H in a slab of width 12 and in an electric field of 0.005, m = 2: a moment bootstrap for the energy, and which identities to add

An electron moves at distance r from a nucleus of charge 1 fixed at the origin. An electric field of 0.005 is parallel to z. A hard wall confines it to −4 ≤ z ≤ 8. E is the lowest level with angular momentum 2 about the z axis. In atomic units
  H = −∇²/2 + V, with V = z/200 − 1/r.
A large variational calculation gives E ≈ −0.0261407 (computed). The task is to prove a lower bound without a basis set.

The configurations are |z| ≤ r with −4 ≤ z ≤ 8. The lowest state is unique and has no nodes beyond those that its symmetry forces, so it is χ times a function of r and z, where χ = (x + iy)². As ∇²χ = 0, ∇²(χf) = χΔf, where Δf = ∇²f + 2∇χ·∇f/χ. Then
  |∇r|² = 1, |∇z|² = 1, ∇r·∇z = z/r, Δr = 6/r, Δz = 0.

Let ψ be the lowest state, ⟨X⟩ the mean of X with weight |ψ|², and g = ∇ ln(ψ/χ). For any function f, ⟨f(H − E)⟩ = 0, which after integrating by parts reads
  ⟨f|g|²/2 + f(V − E) − Δf/4⟩ = 0.
For any vector field Y, integrating by parts gives
  ⟨Y·g + div Y/2⟩ = 0,
where div includes the weight |χ|², so that div(h∇v) = ∇h·∇v + hΔv. Here Y and ∇f must stay bounded near the charges, have no jumps, and grow at most like a power, so that no boundary term is left. The bootstrap keeps a few of these identities, forgets that they come from a wave function, and allows any probability distribution of the configuration and of g that satisfies them. The bound is the lowest energy of any allowed distribution. An identity that this distribution already satisfies can't improve it alone. One that it violates may not either, if other distributions tie with it. To prove a bound, add the identities with multipliers, so that f and Y become sums. Completing the square in g gives
  ⟨f(V − E) − Δf/4 + div Y/2 − |Y|²/(2f)⟩ ≤ 0, provided that f ≥ 0.
So if the function in these brackets is nowhere negative with E₀ in place of E, then (E − E₀)⟨f⟩ ≥ 0, and E ≥ E₀. “Proved” means that this was verified rigorously for all configurations by Bernstein subdivision. Proved bounds are rounded down, and the gaps and their percentages come from the bounds and E as printed. Limits are for ε → 0⁺, and a vanishing probability can still add to a mean that is large there. The distributions are rounded, so they meet even the kept identities only to within about 3% of their terms.

Each round scans a list of 28 simple identities for single additions, taking each f with its matching Y. It also looks for groups, by adding all the identities up to some degree and, if they gain, dropping the least useful in turn. It sets aside additions that gain too little, are numerically doubtful, or would bring more than 6 new identities or 17 in all. Of the rest it keeps the one with the largest estimate of ln(old gap/new gap)/(n + 1), even if another has a better bound. Here n is the number of identities added, and the gap is to the computed E. Any other additions shown are picked afterwards, and only if their bounds are worse and don't nearly tie. The tests on the distributions also come afterwards, and play no part in the choice.

Start with (1) and (2):
  (1) f = 1: ⟨|g|²⟩/2 + ⟨z⟩/200 − ⟨1/r⟩ − E = 0.
  (2) Y = ∇r: ⟨∇r·g⟩ + 3⟨1/r⟩ = 0.
With f = 1 and Y = 0.334∇r, E ≥ −0.076 is proved, which leaves a gap of 0.050 to the computed E.
The allowed distribution with the lowest energy is about this one (computed), which no wave function has:
  probability 0.78 at r = 14, z = −4 (at the wall, at 107° to +z), with g = −0.334∇r
  probability 0.22 at r = 4, z = −4 (at the wall, along −z), with g = −0.334∇r

Round 1. Some of the candidate identities, tested on this distribution with E = −0.076:
  (3) Y = z³∇r: ⟨z³∇r·g⟩ + 9⟨z³/r⟩/2 = 0.
    Here the left side is 21.4 − 31.9 ≈ −10.5.
  (4) Y = ∇z: ⟨∇z·g⟩ = 0.
    Here the left side is 0.148.
  (5) f = z³: ⟨z³|g|²⟩/2 − 3⟨z⟩/2 − ⟨z³/r⟩ + ⟨z⁴⟩/200 − E⟨z³⟩ = 0.
    Here the left side is −3.57 + 6.00 + 7.09 + 1.28 − 4.86 ≈ 5.94.
  (6) Y = z∇z: ⟨z∇z·g⟩ + 1/2 = 0.
    Here the left side is −0.592 + 0.500 ≈ −0.092.
Adding identities to those kept so far would give (computed):
  (4): no gain (meaning under about 1% of what is left to gain)
  (6): no gain
  (3) and (5): E ≥ −0.057
Keep (3) and (5). Leaving one of them out would give, for example (computed):
  (3) alone: no gain
  (5) alone: no gain
With f = 1 + 0.004z³ and Y = (0.334 + 0.0009z³)∇r, E ≥ −0.058 is proved, which leaves a gap of 0.032.
The allowed distribution with the lowest energy is about this one (computed), which no wave function has:
  probability 0.697 at r = 11.4, z = 1.4 (at 83° to +z), with g = −0.333∇r
  probability 0.22 at r = 50, z = −4 (at the wall, at 95° to +z), with g = −0.372∇r
  probability 0.083 at r = 4, z = −4 (at the wall, along −z), with g = −0.372∇r
  probability 0.028ε at r = ε, z = 0 (at the origin, at 90° to +z), with g = −0.334∇r

Round 2. Some of the candidate identities, tested on this distribution with E = −0.058:
  (7) f = z²: ⟨z²|g|²⟩/2 − 1/2 − ⟨z²/r⟩ + ⟨z³⟩/200 − E⟨z²⟩ = 0.
    Here the left side is 0.411 − 0.500 − 0.522 − 0.087 + 0.360 ≈ −0.338.
  (8) Y = z²∇r: ⟨z²∇r·g⟩ + 4⟨z²/r⟩ = 0.
    Here the left side is −2.26 + 2.09 ≈ −0.17.
  (4) as above.
    Here the left side is 0.00892.
  (9) f = r²: ⟨r²|g|²⟩/2 − 7/2 − ⟨r⟩ + ⟨r²z⟩/200 − E⟨r²⟩ = 0.
    Here the left side is 43.2 − 3.5 − 19.3 − 10.4 + 37.2 ≈ 47.2.
  (10) Y = r²∇r: ⟨r²∇r·g⟩ + 4⟨r⟩ = 0.
    Here the left side is −235 + 77 ≈ −158.
Adding identities to those kept so far would give (computed):
  (7) and (8): E ≥ −0.049
  (4): no gain
  (9) and (10): no gain
Keep (7) and (8). Leaving one of them out would give, for example (computed):
  (7) alone: no gain
  (8) alone: no gain
With f = 1 − 0.024z² + 0.0036z³ and Y = (0.334 − 0.006z² + 0.0008z³)∇r, E ≥ −0.051 is proved, which leaves a gap of 0.025.
One more round was tried, but did not end in a better proved bound.

With 6 identities, the gap is 50% of the first one.